A donor in an oblate valley and a magnetic field

The masses along x, y and z are 1, 1 and 0.5. In effective atomic units H = ½(p_x + A_x)² + ½(p_y + A_y)² + p_z² − 1/r, with A = 0.025(−y, x, 0) for a field B = 0.05. Enclose E, the lowest level with L_z = m = −1 and even parity under z → −z, in the 3D continuum.

Bounds are rounded outwards (lower ones down, upper ones up). Gaps and percentages come from the printed numbers.

Without the attraction the spectrum starts at E₀ = 0.025, the lowest Landau level.

Lowering every inverse mass to 1 and dropping the harmonic term leaves a Coulomb level with n = 2, so E ≥ −1/(2·1·2²) − 0.025 ≥ −0.1500. From above, the trial function r e^(−λr) with nℓ = 2p has ⟨H⟩ = 0.6λ² − 0.5λ − 0.025 + 0.001875/λ², and λ = 0.45 gives E ≤ −0.1192.

To prove E ≥ ε, show that H − ε has no negative eigenvalue. For a share t of the kinetic energy, write H − ε = [t(p² + λ²)/2 − 1/r] + W. The bracket is diagonal in the Sturmians, which are Coulomb functions with the common exponent λ and ⟨1/r⟩ = 1. Its entries are tλn − 1, with n = radial nodes + ℓ + 1, so only the first few are negative. W is a sum of squares ‖Xψ‖². Projecting each Xψ on a few Sturmians can only lower it, and leaves a finite matrix (Bazley–Fox).

Take t = 1, λ = 0.46 and ε = −0.1309, so that W = 0.0003125(x² + y²) + 0.5p_z² + 0.0001. Drop the last term, which is positive. Let c₁ to c₈ be ψ's coefficients on (nℓ) = 2p, 3p, 4p, 4f, 5p, 5f, 6p, 6f. The bracket is nonnegative on all others, and on these it gives
  −0.08c₁² + 0.38c₂² + 0.84c₃² + 0.84c₄² + 1.3c₅² + 1.3c₆² + 1.76c₇² + 1.76c₈².
Projected on n ≤ 4, the term in x² + y² adds
  0.03853(c₁ − (3/2)c₂ + (3√10/10)c₃ − (2√15/15)c₄ − (√5/10)c₅ + (√30/30)c₆)²
  + 0.06742(c₂ − (3√10/5)c₃ + (8√15/105)c₄ + (3√5/5)c₅ − 0.5738c₆ − (2√35/35)c₇ + (2√15/35)c₈)²
  + 0.03532(c₃ − (25√2/22)c₅ + (2√14/11)c₇)²
  + 0.04036(c₄ − (29√2/44)c₆ + (3/11)c₈)²
  + 0.005108(c₅ − (2√7/7)c₇)²
  + 0.02364(c₆ − (√2/3)c₈)².
The term in p_z² adds
  0.08762(c₁ + (3/8)c₂ − (√10/10)c₃ − (2√15/5)c₄ − (3√5/40)c₅ − (√30/10)c₆)²
  + 0.08625(c₂ − (√5/5)c₅ − (4√30/15)c₆)².
The sum has the diagonal 0.0462, 0.633, 1.16, 1.11, 1.54, 1.59, 1.79, 1.77. Eliminating c₈ down to c₁ gives the pivots 1.77, 1.79, 1.59, 1.54, 1.10, 1.12, 0.580, 0.022. With no negative pivots, E ≥ −0.1309.

Now every square is projected on n ≤ N + 1 and ℓ ≤ max ℓ + 1. The upper bound is Rayleigh–Ritz's on n ≤ N, with its own λ, and both are checked in interval arithmetic.
N | max ℓ | functions | λ | t | lower | upper | gap/binding | seconds, given λ
2 | 1 | 1 | 0.45 | 0.99997 | −0.1287 | −0.1192 | 0.064 | 0.03
3 | 2 | 2 | 0.45 | 0.997 | −0.1259 | −0.1194 | 0.044 | 0.03
4 | 3 | 4 | 0.7 | 0.5 | −0.12459 | −0.12379 | 0.0054 | 0.02
6 | 5 | 9 | 0.8 | 0.4 | −0.124103 | −0.124003 | 6.7e-4 | 0.03
8 | 7 | 16 | 0.8 | 0.4 | −0.124044 | −0.1240181 | 1.7e-4 | 0.03
11 | 10 | 30 | 1 | 0.27 | −0.1240254 | −0.12402171 | 2.5e-5 | 0.03
15 | 14 | 56 | 1.2 | 0.19 | −0.12402248 | −0.124021933 | 3.7e-6 | 0.04
21 | 18 | 108 | 1.5 | 0.12 | −0.124022018 | −0.124021951 | 4.5e-7 | 0.06
The binding energy obeys 0.149021951 ≤ E₀ − E ≤ 0.149022018, and relative gaps use its lower end. The earlier lower bounds fall short of the best upper one by 17% (heaviest mass) and 4.6% (the worked projection).

At N = 11 and ε = −0.1240254, W = 0.365|p_x − ip_y − 0.025i(x − iy)|² + 0.000084375(x² + y²) + 0.865p_z² + 0.0005254. Without the term in |p_x − ip_y − 0.025i(x − iy)|², the bound is −0.27; without x² + y², the bound is −0.1262; without p_z², the bound is −0.175.

Keeping only the lowest angular momenta, at N = 11 and the same λ, with t searched afresh:
max ℓ | its weight in ψ at N = 21 (uncertified) | lower | upper
1 | 0.9750 | −0.1281 | −0.1195
3 | 0.0243 | −0.124117 | −0.12384
5 | 6.7e-4 | −0.1240280 | −0.1240153
7 | 2.0e-5 | −0.1240255 | −0.12402151

The best Ritz function's moments (uncertified), with the first trial's in brackets, are ⟨1/r⟩ ≈ 0.228 (0.225), ⟨x² + y²⟩ ≈ 24.3 (29.6), ⟨z²⟩ ≈ 10.6 (7.41), ⟨p_x² + p_y²⟩ ≈ 0.187 (0.162) and ⟨p_z²⟩ ≈ 0.0281 (0.0405).

Other levels, bounded the same way:
sector | level | lower | upper | level − E ≥ | ≤
m = 0, even in z | 1 | −0.39005 | −0.39003 | −0.26603 | −0.26600
m = 0, odd in z | 1 | −0.07502 | −0.07501 | 0.04900 | 0.04902
m = −1, odd in z | 1 | −0.04393 | −0.04392 | 0.08009 | 0.08011

The sector's lowest level of H + gp_z² is concave in g, and its slope is the mean ⟨p_z²⟩. So the chords between lower bounds at ±g and E ≤ −0.124021951 enclose that mean.
g | lower at g | lower at −g | mean ≥ | ≤
0.3 | −0.116594244 | −0.133950806 | 0.0247 | 0.0331
0.03 | −0.123189445 | −0.124878613 | 0.02775 | 0.02856
0.003 | −0.123937702 | −0.124106574 | 0.02808 | 0.02821